Landau levels with both Rashba and Dresselhaus coupling

An electron in the continuum plane has H = ½π² + 0.4(σ_xπ_y − σ_yπ_x) + ½(σ_xπ_x − σ_yπ_y), with π = p + 0.25(−y, x) for a field B = 0.5, Pauli matrices σ and ħ = m = e = 1. With n the Landau index, the parity (−1)ⁿσ_z is conserved. Enclose E, the second Landau level of parity +1.

Bounds, including intermediate ones, are rounded outwards (lower ones down, upper ones up). Relative gaps and percentages come from the printed numbers.

The state (n, σ_z) has energy ½(n + ½). The Rashba term joins (n, ↑) to (n + 1, ↓), with the squared element 2·0.5·0.4²(n + 1) = 0.16(n + 1). The Dresselhaus term joins (n, ↓) to (n + 1, ↑), with 0.25(n + 1). The sector is a chain with energies aᵢ and bonds bᵢ from i to i + 1:
i | n, spin | aᵢ | bᵢ²
0 | 0, ↑ | 0.25 | 0.16
1 | 1, ↓ | 0.75 | 0.5
2 | 2, ↑ | 1.25 | 0.48
3 | 3, ↓ | 1.75 | 1
4 | 4, ↑ | 2.25 | 0.8
5 | 5, ↓ | 2.75 | 1.5
6 | 6, ↑ | 3.25 | 1.12
7 | 7, ↓ | 3.75 | 2
8 | 8, ↑ | 4.25 | 1.44
9 | 9, ↓ | 4.75 | 2.5
10 | 10, ↑ | 5.25 | 1.76
11 | 11, ↓ | 5.75 | 3

Cutting the chain gives upper bounds. For lower bounds, Cauchy–Schwarz trades each bond b of the tail for shifts −w and −b²/w of its two sites. If the tail then stays above ε, there are at most as many levels below ε as negative pivots dᵢ = aᵢ − ε − bᵢ²/dᵢ₊₁.

Keep 5 sites, with w alternating between 0.46 and 0.63 from b₄ on. Site 5 becomes 2.75 − 0.63 − 0.8/0.46 ≥ 0.380, and site 6 becomes 3.25 − 0.46 − 1.5/0.63 ≥ 0.409. Every two sites these rise by 0.30 and 0.21. At ε = 0.343:
  d₄ = 1.907 − 0.46 ≈ 1.447
  d₃ = 1.407 − 1/1.447 ≈ 0.715915
  d₂ = 0.907 − 0.48/0.715915 ≈ 0.23653
  d₁ = 0.407 − 0.5/0.23653 ≈ −1.7069
  d₀ = −0.093 + 0.16/1.7069 ≈ 0.00074
With one negative pivot, E ≥ 0.343. The plain cut at ε = 0.376 has
  d₄ = 1.874
  d₃ = 1.374 − 1/1.874 ≈ 0.8403821
  d₂ = 0.874 − 0.48/0.8403821 ≈ 0.3028312
  d₁ = 0.374 − 0.5/0.3028312 ≈ −1.27708
  d₀ = −0.126 + 0.16/1.27708 ≈ −0.00071
With two negative pivots, E ≤ 0.376.

Keep 10 sites, with w alternating between 0.56 and 0.37 from b₉ on. Site 10 becomes 5.25 − 0.37 − 2.5/0.56 ≥ 0.4157142, and site 11 becomes 5.75 − 0.56 − 1.76/0.37 ≥ 0.4332432. Every two sites these rise by 0.11 and 0.14. At ε = 0.3450237:
  d₉ = 4.4049763 − 0.56 ≈ 3.8449763
  d₈ = 3.9049763 − 1.44/3.8449763 ≈ 3.530461638
  d₇ = 3.4049763 − 2/3.530461638 ≈ 2.8384781462
  d₆ = 2.9049763 − 1.12/2.8384781462 ≈ 2.5103986629
  d₅ = 2.4049763 − 1.5/2.5103986629 ≈ 1.8074616414
  d₄ = 1.9049763 − 0.8/1.8074616414 ≈ 1.4623666304
  d₃ = 1.4049763 − 1/1.4623666304 ≈ 0.7211532564
  d₂ = 0.9049763 − 0.48/0.7211532564 ≈ 0.239375756
  d₁ = 0.4049763 − 0.5/0.239375756 ≈ −1.68378995
  d₀ = −0.0950237 + 0.16/1.68378995 ≈ 0.000000029
With one negative pivot, E ≥ 0.3450237. The plain cut at ε = 0.3450294 has
  d₉ = 4.4049706
  d₈ = 3.9049706 − 1.44/4.40497 ≈ 3.578067
  d₇ = 3.4049706 − 2/3.578067 ≈ 2.8460096
  d₆ = 2.9049706 − 1.12/2.8460096 ≈ 2.51143714
  d₅ = 2.4049706 − 1.5/2.51143714 ≈ 1.80770301
  d₄ = 1.9049706 − 0.8/1.80770301 ≈ 1.46242003
  d₃ = 1.4049706 − 1/1.46242003 ≈ 0.721172526
  d₂ = 0.9049706 − 0.48/0.721172526 ≈ 0.23938784
  d₁ = 0.4049706 − 0.5/0.23938784 ≈ −1.68369021
  d₀ = −0.0950294 + 0.16/1.68369021 ≈ −0.000000042
With two negative pivots, E ≤ 0.3450294.

In exact arithmetic, with gaps relative to the cyclotron energy 0.5:
sites | first w | lower | upper | relative gap | seconds
2 | 0.84 | 0.07 | 0.98 | 1.8 | 0.03
3 | 0.77 | 0.28 | 0.56 | 0.56 | 0.03
4 | 0.7 | 0.34 | 0.45 | 0.22 | 0.04
5 | 0.46 | 0.343 | 0.376 | 0.066 | 0.04
6 | 0.6 | 0.3449 | 0.3546 | 0.019 | 0.04
8 | 0.57 | 0.34502 | 0.34537 | 7.0e-4 | 0.03
10 | 0.56 | 0.3450237 | 0.3450294 | 1.1e-5 | 0.04
12 | 0.55 | 0.345023826 | 0.345023878 | 1.0e-7 | 0.04
15 | 0.35 | 0.34502382701 | 0.34502382704 | 6.0e-11 | 0.04

The eigenstate's weights on sites 0 to 9 are about 0.4381, 0.0247, 0.2158, 0.1992, 0.0931, 0.0228, 0.0054, 7.5e-4, 1.2e-4 and 1.2e-5 (uncertified). They give ⟨σ_z⟩ ≈ 0.505. Second-order perturbation theory from site 1 gives 0.75 + 0.16/0.5 − 0.5/0.5 ≈ 0.070, which is below the best lower bound by 55% of 0.5.

The first three levels of each parity:
parity | level | lower | upper
+1 | 1 | −0.13900 | −0.13899
+1 | 2 | 0.34502 | 0.34503
+1 | 3 | 0.79318 | 0.79319
−1 | 1 | −0.17441 | −0.17440
−1 | 2 | 0.33616 | 0.33617
−1 | 3 | 0.88864 | 0.88865
The ground level has parity −1, and the first gap lies between 0.03540 and 0.03542.